An SU(N) antiferromagnet on a graph of seven sites and twelve bonds

Each site has one of N colours A, B, …, and Pᵢⱼ swaps two sites. Enclose the lowest eigenvalue E₀ of
  (a) H = 3P₁₂ + 3P₁₃ + 4P₁₄ + 4P₂₅ + 4P₂₆ + 4P₃₄ + 4P₃₇ + 3P₄₅ + 3P₄₆ + 3P₅₆ + P₅₇ + P₆₇, with N = 3
  (b) H = P₁₂ + P₁₃ + P₁₄ + P₂₅ + P₂₆ + P₃₄ + P₃₇ + P₄₅ + P₄₆ + P₅₆ + P₅₇ + P₆₇, with N = 3
  (c) H = 3P₁₂ + 4P₁₃ + 4P₁₄ + P₂₅ + P₂₆ + 4P₃₄ + 4P₃₇ + 4P₄₅ + 4P₄₆ + P₅₆ + 3P₅₇ + 3P₆₇, with N = 3

Bounds are rounded outwards (lower ones down, upper ones up). Percentages come from the rounded numbers as printed.

(a) Each swap is ±1, so E₀ ≥ −37. A group of sites is classified by Young diagrams of at most N rows, written by their row lengths. The sum of the swaps of a new site with the group equals the content of the new box, its column minus its row (Jucys and Murphy). Too few colours forbid the lowest contents. The swaps of two new sites with a group add up to their two contents minus their own swap, which must be 1 if their boxes share a row and −1 if they share a column. Split H into the left sides of
  (1/2)(P₁₂ + P₂₅ + P₂₆) ≥ −1: site 2's box has content at least 1 − N = −2
  (5/2)(P₁₂ + P₂₅ + P₂₆ + P₁₄ + P₄₅ + P₄₆) ≥ −15/2: adding 2 and 4 to {1, 5, 6} gives at least 1 + 2 − 1 from (1, 1, 1), 0 − 2 − 1 from (2, 1), −1 + 0 − 1 from (3)
  3(P₁₃ + P₃₄ + P₃₇) ≥ −6: site 3's box has content at least −2
  (1/2)(P₁₄ + P₃₄ + P₄₅) ≥ −1: site 4's box has content at least −2
  (1/2)(P₁₄ + P₃₄ + P₄₆) ≥ −1: site 4's box has content at least −2
  P₂₅ + P₅₆ + P₅₇ ≥ −2: site 5's box has content at least −2
  P₂₆ + P₅₆ + P₆₇ ≥ −2: site 6's box has content at least −2
  (1/2)P₁₄ + P₃₇ + P₅₆ ≥ −5/2
The shared terms add up: 1/2 + 5/2 + 1/2 + 1/2 = 4 for P₁₄; 1 + 3 = 4 for P₃₇; 1 + 1 + 1 = 3 for P₅₆; 1/2 + 5/2 = 3 for P₁₂; 1/2 + 5/2 + 1 = 4 for P₂₅, P₂₆; 5/2 + 1/2 = 3 for P₄₅, P₄₆; 3 + 1/2 + 1/2 = 4 for P₃₄. So E₀ ≥ −23.

For an upper bound, take the antisymmetric states of colours ABC on sites 1, 3 and 4; ABC on sites 2, 5 and 6; A on site 7. A swap is −1 within a group, and between groups its mean is the chance that the two colours agree. So ⟨H⟩ = 3·(1/3) + 3·(−1) + 4·(−1) + 4·(−1) + 4·(−1) + 4·(−1) + 4·(1/3) + 3·(1/3) + 3·(1/3) + 3·(−1) + 1/3 + 1/3 = −17.

Hence −23 ≤ E₀ ≤ −17, a gap of 20% of the trial energy's depth below the spectrum's mean (at 37/3). Numerically (uncertified) E₀ ≈ −20.1569, so the upper bound has 53% of the slack.

(b) Each swap is ±1, so E₀ ≥ −12. Split H into the left sides of
  (1/4)(P₁₂ + P₁₄ + P₂₅ + P₄₅) ≥ −1/2: adding 1 and 5 to {2, 4} gives at least 1 − 2 − 1 from (1, 1), −1 + 0 − 1 from (2)
  (1/4)(P₁₂ + P₁₄ + P₂₆ + P₄₆) ≥ −1/2: adding 1 and 6 to {2, 4} gives at least 1 − 2 − 1 from (1, 1), −1 + 0 − 1 from (2)
  (1/2)(P₁₂ + P₁₃ + P₁₄) ≥ −1: site 1's box has content at least −2
  (1/4)(P₂₅ + P₂₆ + P₅₇ + P₆₇) ≥ −1/2: adding 2 and 7 to {5, 6} gives at least 1 − 2 − 1 from (1, 1), −1 + 0 − 1 from (2)
  (1/4)(P₃₄ + P₃₇ + P₄₅ + P₅₇) ≥ −1/2: adding 3 and 5 to {4, 7} gives at least 1 − 2 − 1 from (1, 1), −1 + 0 − 1 from (2)
  (1/4)(P₃₄ + P₃₇ + P₄₆ + P₆₇) ≥ −1/2: adding 3 and 6 to {4, 7} gives at least 1 − 2 − 1 from (1, 1), −1 + 0 − 1 from (2)
  (1/2)(P₁₃ + P₃₄ + P₃₇) ≥ −1: site 3's box has content at least −2
  (1/2)(P₂₅ + P₄₅ + P₅₆ + P₅₇) ≥ −1: site 5's box has content at least −2
  (1/2)(P₂₆ + P₄₆ + P₅₆ + P₆₇) ≥ −1: site 6's box has content at least −2
Here 1/4 + 1/4 + 1/2 = 1 for P₁₂, P₁₄, P₂₅, P₄₅, P₂₆, P₄₆, P₅₇, P₆₇, P₃₄, P₃₇; 1/2 + 1/2 = 1 for P₁₃, P₅₆. So E₀ ≥ −13/2 = −6.5.

For an upper bound, take the antisymmetric states of colours ABC on sites 1, 3 and 4; C on site 2; ABC on sites 5, 6 and 7. So ⟨H⟩ = 1/3 − 1 − 1 + 1/3 + 1/3 − 1 + 1/3 + 1/3 + 1/3 − 1 − 1 − 1 = −4.

Hence −6.5 ≤ E₀ ≤ −4, a gap of 31% of the trial energy's depth below the spectrum's mean (at 4). Numerically E₀ ≈ −5.7167, so the upper bound has 69% of the slack.

(c) Each swap is ±1, so E₀ ≥ −36. Split H into the left sides of
  (5/2)(P₁₂ + P₁₃ + P₁₄) ≥ −5: site 1's box has content at least −2
  (1/2)(P₁₂ + P₂₅ + P₂₆ + P₁₄ + P₄₅ + P₄₆) ≥ −3/2: adding 2 and 4 to {1, 5, 6} gives at least 1 + 2 − 1 from (1, 1, 1), 0 − 2 − 1 from (2, 1), −1 + 0 − 1 from (3)
  (3/2)(P₁₃ + P₃₄ + P₃₇) ≥ −3: site 3's box has content at least −2
  (1/2)(P₁₄ + P₄₅ + P₄₆) ≥ −1: site 4's box has content at least −2
  (5/2)(P₃₄ + P₄₅ + P₄₆ + P₃₇ + P₅₇ + P₆₇) ≥ −15/2: adding 4 and 7 to {3, 5, 6} gives at least 1 + 2 − 1 from (1, 1, 1), 0 − 2 − 1 from (2, 1), −1 + 0 − 1 from (3)
  (1/2)(P₂₅ + P₄₅ + P₅₆ + P₅₇) ≥ −1: site 5's box has content at least −2
  (1/2)(P₂₆ + P₄₆ + P₅₆ + P₆₇) ≥ −1: site 6's box has content at least −2
  (1/2)P₁₄ ≥ −1/2
Here 1/2 + 5/2 + 1/2 + 1/2 = 4 for P₁₄; 5/2 + 1/2 = 3 for P₁₂, P₅₇, P₆₇; 5/2 + 3/2 = 4 for P₁₃; 1/2 + 1/2 = 1 for P₂₅, P₂₆, P₅₆; 1/2 + 1/2 + 5/2 + 1/2 = 4 for P₄₅, P₄₆; 3/2 + 5/2 = 4 for P₃₄, P₃₇. So E₀ ≥ −41/2 = −20.5.

For an upper bound, take the antisymmetric states of colours ABC on sites 1, 3 and 4; A on site 2; ABC on sites 5, 6 and 7. So ⟨H⟩ = 3·(1/3) + 4·(−1) + 4·(−1) + 1/3 + 1/3 + 4·(−1) + 4·(1/3) + 4·(1/3) + 4·(1/3) − 1 + 3·(−1) + 3·(−1) = −40/3 ≤ −13.3333.

Hence −20.5 ≤ E₀ ≤ −13.3333, a gap of 28% of the trial energy's depth below the spectrum's mean (at 12). Numerically E₀ ≈ −17.8934, so the upper bound has 64% of the slack.